Testing a bound from the variance for a well between two plateaus

(a) A particle on the line has H = −d²/dx² + V with V = 8 tanh⁴x − tanh²x − 4 tanh x (ħ²/2m = 1). E₀ is its lowest energy. Put t = tanh x ∈ (−1, 1), so that t′ = 1 − t² and V = 8t⁴ − t² − 4t, which tends to 11 on the left and 3 on the right. The state ψ = (1 − 3t)φ with φ = e^x·sech²x has mean energy η and variance σ². Let C = η − σ. Prove or refute the claim E₀ ≥ C.
(b) A particle on the line has H = −d²/dx² + V with V = 20 tanh⁴x − tanh²x − 4 tanh x (ħ²/2m = 1). Put t = tanh x ∈ (−1, 1), so that t′ = 1 − t² and V = 20t⁴ − t² − 4t, which tends to 23 on the left and 15 on the right. The state ψ = (1 − 10t)φ with φ = e^(x/2) sech³x has mean energy η and variance σ². The rest is as in (a).

Bounds are rounded outwards (lower ones down, upper ones up), and in the proof C is rounded towards E₀. Gaps and percentages come from the rounded numbers as printed.

(a) For ψ = (1 − 3t)φ with φ = e^x·sech²x, (H − 3)ψ = (−24t⁵ + 8t⁴ + 39t³ − 13t² − 12t + 4)φ. Averaging over the normalized φ², (n + 4)⟨tⁿ⁺¹⟩ = n⟨tⁿ⁻¹⟩ + 2⟨tⁿ⟩, so ⟨t⟩ = 1/2, ⟨t²⟩ = 2/5, ⟨t³⟩ = 3/10, ⟨t⁴⟩ = 9/35, ⟨t⁵⟩ = 3/14, ⟨t⁶⟩ = 4/21, ⟨t⁷⟩ = 1/6, ⟨t⁸⟩ = 5/33, ⟨t⁹⟩ = 3/22 and ⟨t¹⁰⟩ = 18/143. Then
  ‖ψ‖² = ⟨9t² − 6t + 1⟩ = 18/5 − 3 + 1 = 8/5
  (ψ, (H − 3)ψ) = ⟨72t⁶ − 48t⁵ − 109t⁴ + 78t³ + 23t² − 24t + 4⟩ = 96/7 − 72/7 − 981/35 + 117/5 + 46/5 − 12 + 4 = 0
  ‖(H − 3)ψ‖² = ⟨576t¹⁰ − 384t⁹ − 1808t⁸ + 1248t⁷ + 1889t⁶ − 1398t⁵ − 703t⁴ + 624t³ + 40t² − 96t + 16⟩ = 10368/143 − 576/11 − 9040/33 + 208 + 7556/21 − 2097/7 − 6327/35 + 936/5 + 16 − 48 + 16 = 696/143
so η = 3 and σ² = (696/143)/(8/5) = 435/143. So C = 3 − √(435/143) = 3 − √62205/143 > 1.25. Some point of the spectrum lies within σ of η, but it need not be the lowest.

Take ψ = φ = e^x·sech²x, so that ψ′/φ = 1 − 2t. Averaging over the normalized φ², (n + 4)⟨tⁿ⁺¹⟩ = n⟨tⁿ⁻¹⟩ + 2⟨tⁿ⟩, so ⟨t⟩ = 1/2, ⟨t²⟩ = 2/5 and ⟨t⁴⟩ = 9/35. Then
  kinetic = ⟨4t² − 4t + 1⟩ = 8/5 − 2 + 1 = 3/5
  potential = ⟨8t⁴ − t² − 4t⟩ = 72/35 − 2/5 − 2 = −12/35
and E₀ ≤ 3/5 − 12/35 = 9/35 < 0.26. That is less than C, so the claim is false.

A valid lower bound. For real W(x), integrating ‖ψ′ + Wψ‖² by parts gives H = A†A + U, with A = d/dx + W and U = V + W′ − W². As A†A ≥ 0, E₀ ≥ inf U, and a number lies under U if the difference can be written with no negative term. With W = kt² + bt + a, U = (8 − k²)t⁴ − (2bk + 2k)t³ − (2ak + b² + b + 1)t² + (−2ab + 2k − 4)t + b − a², and inf U is largest near a = −0.932, b = 0.949 and k = 1.53. For W = 4t²/3 + 7t/6 − 1,
  W′ = −8t³/3 − 7t²/6 + 8t/3 + 7/6 and W² = 16t⁴/9 + 28t³/9 − 47t²/36 − 7t/3 + 1
  U = 56t⁴/9 − 52t³/9 − 31t²/36 + t + 1/6
  U + 1/20 = 56t⁴/9 − 52t³/9 − 31t²/36 + t + 13/60 = (t + 1/4)²[(56/9)(t − 5/7)² + 20/4977] + (5/316)(t − 16/15)² ≥ 0
so E₀ ≥ −1/20 = −0.05.

So −0.05 ≤ E₀ ≤ 0.26, a gap of 16% of the zero-point energy (1.96). Numerically (uncertified) E₀ ≈ 0.186. On the same scale the lower bound misses it by 12%, and the upper by 3.8%. C ≈ 1.256 lies above the numerical E₀ by 55% of that scale. The next level is near 2.87, against η ≈ 3.00.

(b) For ψ = (1 − 10t)φ with φ = e^(x/2) sech³x, (H − 7)ψ = (−200t⁵ + 20t⁴ + 210t³ − 13t² − 77t/2 + 23/4)φ. Averaging over the normalized φ², (n + 6)⟨tⁿ⁺¹⟩ = n⟨tⁿ⁻¹⟩ + ⟨tⁿ⟩, so ⟨t⟩ = 1/6, ⟨t²⟩ = 1/6, ⟨t³⟩ = 1/16, ⟨t⁴⟩ = 1/16, ⟨t⁵⟩ = 1/32, ⟨t⁶⟩ = 1/32, ⟨t⁷⟩ = 7/384, ⟨t⁸⟩ = 7/384, ⟨t⁹⟩ = 3/256 and ⟨t¹⁰⟩ = 3/256. Then
  ‖ψ‖² = ⟨100t² − 20t + 1⟩ = 50/3 − 10/3 + 1 = 43/3
  (ψ, (H − 7)ψ) = ⟨2000t⁶ − 400t⁵ − 2080t⁴ + 340t³ + 372t² − 96t + 23/4⟩ = 125/2 − 25/2 − 130 + 85/4 + 62 − 16 + 23/4 = −7
  ‖(H − 7)ψ‖² = ⟨40000t¹⁰ − 8000t⁹ − 83600t⁸ + 13600t⁷ + 58980t⁶ − 9300t⁵ − 15771t⁴ + 3416t³ + 5331t²/4 − 1771t/4 + 529/16⟩ = 1875/4 − 375/4 − 36575/24 + 2975/12 + 14745/8 − 2325/8 − 15771/16 + 427/2 + 1777/8 − 1771/24 + 529/16 = 182/3
so η = 7 + (−7)/(43/3) = 280/43 and σ² = (182/3)/(43/3) − (21/43)² = 7385/1849. So C = 280/43 − √(7385/1849) > 4.51.

Take ψ = φ = e^(x/2) sech³x, so that ψ′/φ = 1/2 − 3t. Averaging over the normalized φ², (n + 6)⟨tⁿ⁺¹⟩ = n⟨tⁿ⁻¹⟩ + ⟨tⁿ⟩, so ⟨t⟩ = 1/6, ⟨t²⟩ = 1/6 and ⟨t⁴⟩ = 1/16. Then
  kinetic = ⟨9t² − 3t + 1/4⟩ = 3/2 − 1/2 + 1/4 = 5/4
  potential = ⟨20t⁴ − t² − 4t⟩ = 5/4 − 1/6 − 2/3 = 5/12
and E₀ ≤ 5/4 + 5/12 = 5/3 < 1.67. That is less than C, so the claim is false.

A valid lower bound. With W = kt³ + bt + a, U = −k²t⁶ + (−2bk − 3k + 20)t⁴ − 2akt³ + (−b² − b + 3k − 1)t² − (2ab + 4)t + b − a², and inf U is largest near a = −0.736, b = 2.23 and k = 1.70. For W = 5t³/3 + 7t/3 − 2/3,
  W′ = −5t⁴ + 8t²/3 + 7/3 and W² = 25t⁶/9 + 70t⁴/9 − 20t³/9 + 49t²/9 − 28t/9 + 4/9
  U = −25t⁶/9 + 65t⁴/9 + 20t³/9 − 34t²/9 − 8t/9 + 17/9
  U − 9/8 = (t − 1/2)²[(t + 1)[(t + 3/4)²(25/6 − 25t/9) + (65t/144 + 55/96)] + 3/70] + (169/5040)(t + 11/13)² ≥ 0
so E₀ ≥ 9/8 > 1.12.

So 1.12 ≤ E₀ ≤ 1.67, a gap of 19% of the zero-point energy (2.83). Numerically (uncertified) E₀ ≈ 1.585. On the same scale the lower bound misses it by 16%, and the upper by 3.0%. C ≈ 4.513 lies above the numerical E₀ by 103% of that scale. The next level is near 6.70, against η ≈ 6.51.